A sum of squares for two coupled anharmonic coordinates

(a) A particle in two dimensions has H = −∇² + V with V = x⁴ + 2x³y + x²y²/2 + 9y⁴ + x² (ħ²/2m = 1). E₀ is its lowest energy. Enclose E₀ between a sum of squares and a Gaussian.
(b) As in (a), with V = 2x⁴ + 2x³y + x²y²/2 + 9y⁴ + x².
(c) As in (a), with V = 9x⁴ + 2x³y + x²y²/2 + 9y⁴ + x².

Bounds are rounded outwards (lower ones down, upper ones up). Gaps and percentages come from the rounded numbers as printed.

(a) For any real vector field W, H = ΣAᵢ†Aᵢ + U with Aᵢ = ∂ᵢ + Wᵢ and U = V + div W − |W|². So E₀ ≥ min U.

W = (5x/4, 5y/4) has div W = 5/2 and |W|² = 25x²/16 + 25y²/16, so
  U = x⁴ + 2x³y + x²y²/2 + 9y⁴ − 9x²/16 − 25y²/16 + 5/2
    = (x² + xy − y²/2 − 9/32)² + (35/4)(2xy/35 + y² − 59/560)² + (33/70)(xy + 17/24)² + 1603/768
and E₀ ≥ 1603/768 > 2.08.

W = (x, 2y) has div W = 3 and |W|² = x² + 4y², so
  U = x⁴ + 2x³y + x²y²/2 + 9y⁴ − 4y² + 3
    = (x² + xy − 3y²/4)² + (135/16)(4xy/45 + y² − 32/135)² + (14/15)(xy + 4/21)² + 157/63
and E₀ ≥ 157/63 > 2.49.

W = (4x/3 + y/6, x/6 + 2y) has div W = 10/3 and |W|² = 65x²/36 + 10xy/9 + 145y²/36, so
  U = x⁴ + 2x³y + x²y²/2 + 9y⁴ − 29x²/36 − 10xy/9 − 145y²/36 + 10/3
    = (x² + xy − y²/2 − 29/72)² + (35/4)(2xy/35 + y² − 319/1260)² + (33/70)(xy − 1/18)² + 1127/432
and E₀ ≥ 1127/432 > 2.60.

Upper bound. Let ψ² be Gaussian with covariance C = [[α, κ], [κ, β]] and mean 0, so that its kinetic energy is tr C⁻¹/4. Here ⟨V⟩ = 3α² + 6ακ + αβ/2 + κ² + 27β² + α. With α = 1/3, β = 1/6 and κ = 0, E₀ ≤ (3/4 + 3/2) + (1/3 + 1/36 + 3/4 + 1/3) = 133/36 < 3.70.

So 2.60 ≤ E₀ ≤ 3.70, a gap of 31% of the zero-point energy. Numerically (uncertified) E₀ ≈ 3.603. On the same scale the lower bounds 2.08, 2.49 and 2.60 miss it by 42%, 31% and 28%, and the upper by 2.7%.

(b) W = (3x/2, 3y/2) has div W = 3 and |W|² = 9x²/4 + 9y²/4, so
  U = 2x⁴ + 2x³y + x²y²/2 + 9y⁴ − 5x²/4 − 9y²/4 + 3
    = 2(x² + xy/2 − 3y²/8 − 5/16)² + (279/32)(4xy/93 + y² − 29/186)² + (46/31)(xy + 1/4)² + 5/2
and E₀ ≥ 5/2 = 2.5.

W = (3x/2, 2y) has div W = 7/2 and |W|² = 9x²/4 + 4y², so
  U = 2x⁴ + 2x³y + x²y²/2 + 9y⁴ − 5x²/4 − 4y² + 7/2
    = 2(x² + xy/2 − 3y²/8 − 5/16)² + (279/32)(4xy/93 + y² − 143/558)² + (46/31)(xy + 19/69)² + 241/92
and E₀ ≥ 241/92 > 2.61.

W = (3x/2 + y/8, x/8 + 2y) has div W = 7/2 and |W|² = 145x²/64 + 7xy/8 + 257y²/64, so
  U = 2x⁴ + 2x³y + x²y²/2 + 9y⁴ − 81x²/64 − 7xy/8 − 257y²/64 + 7/2
    = 2(x² + xy/2 − y²/8 − 81/256)² + (287/32)(4xy/287 + y² − 2137/9184)² + (143/287)(xy − 65/352)² + 63015/22528
and E₀ ≥ 63015/22528 > 2.79.

Upper bound. Here ⟨V⟩ = 6α² + 6ακ + αβ/2 + κ² + 27β² + α. With α = 1/4, β = 1/6 and κ = −1/100, E₀ ≤ (1250/1247 + 1875/1247) + (3/8 − 3/200 + 157/7500 + 3/4 + 1/4) < 3.89.

So 2.79 ≤ E₀ ≤ 3.89, a gap of 29% of the zero-point energy. Numerically (uncertified) E₀ ≈ 3.824. On the same scale the lower bounds 2.50, 2.61 and 2.79 miss it by 35%, 32% and 27%, and the upper by 1.7%.

(c) W = (2x, 2y) has div W = 4 and |W|² = 4x² + 4y², so
  U = 9x⁴ + 2x³y + x²y²/2 + 9y⁴ − 3x² − 4y² + 4
    = 9(x² + xy/9 − 1/6)² + 9(y² − 2/9)² + (7/18)(xy + 3/7)² + 815/252
and E₀ ≥ 815/252 > 3.234.

Upper bound. Here ⟨V⟩ = 27α² + 6ακ + αβ/2 + κ² + 27β² + α. With α = 1/6, β = 1/6 and κ = 0, E₀ ≤ (3/2 + 3/2) + (3/4 + 1/72 + 3/4 + 1/6) = 337/72 < 4.681.

So 3.234 ≤ E₀ ≤ 4.681, a gap of 31% of the zero-point energy. Numerically (uncertified) E₀ ≈ 4.5937. On the same scale the lower bound misses it by 30%, and the upper by 1.9%.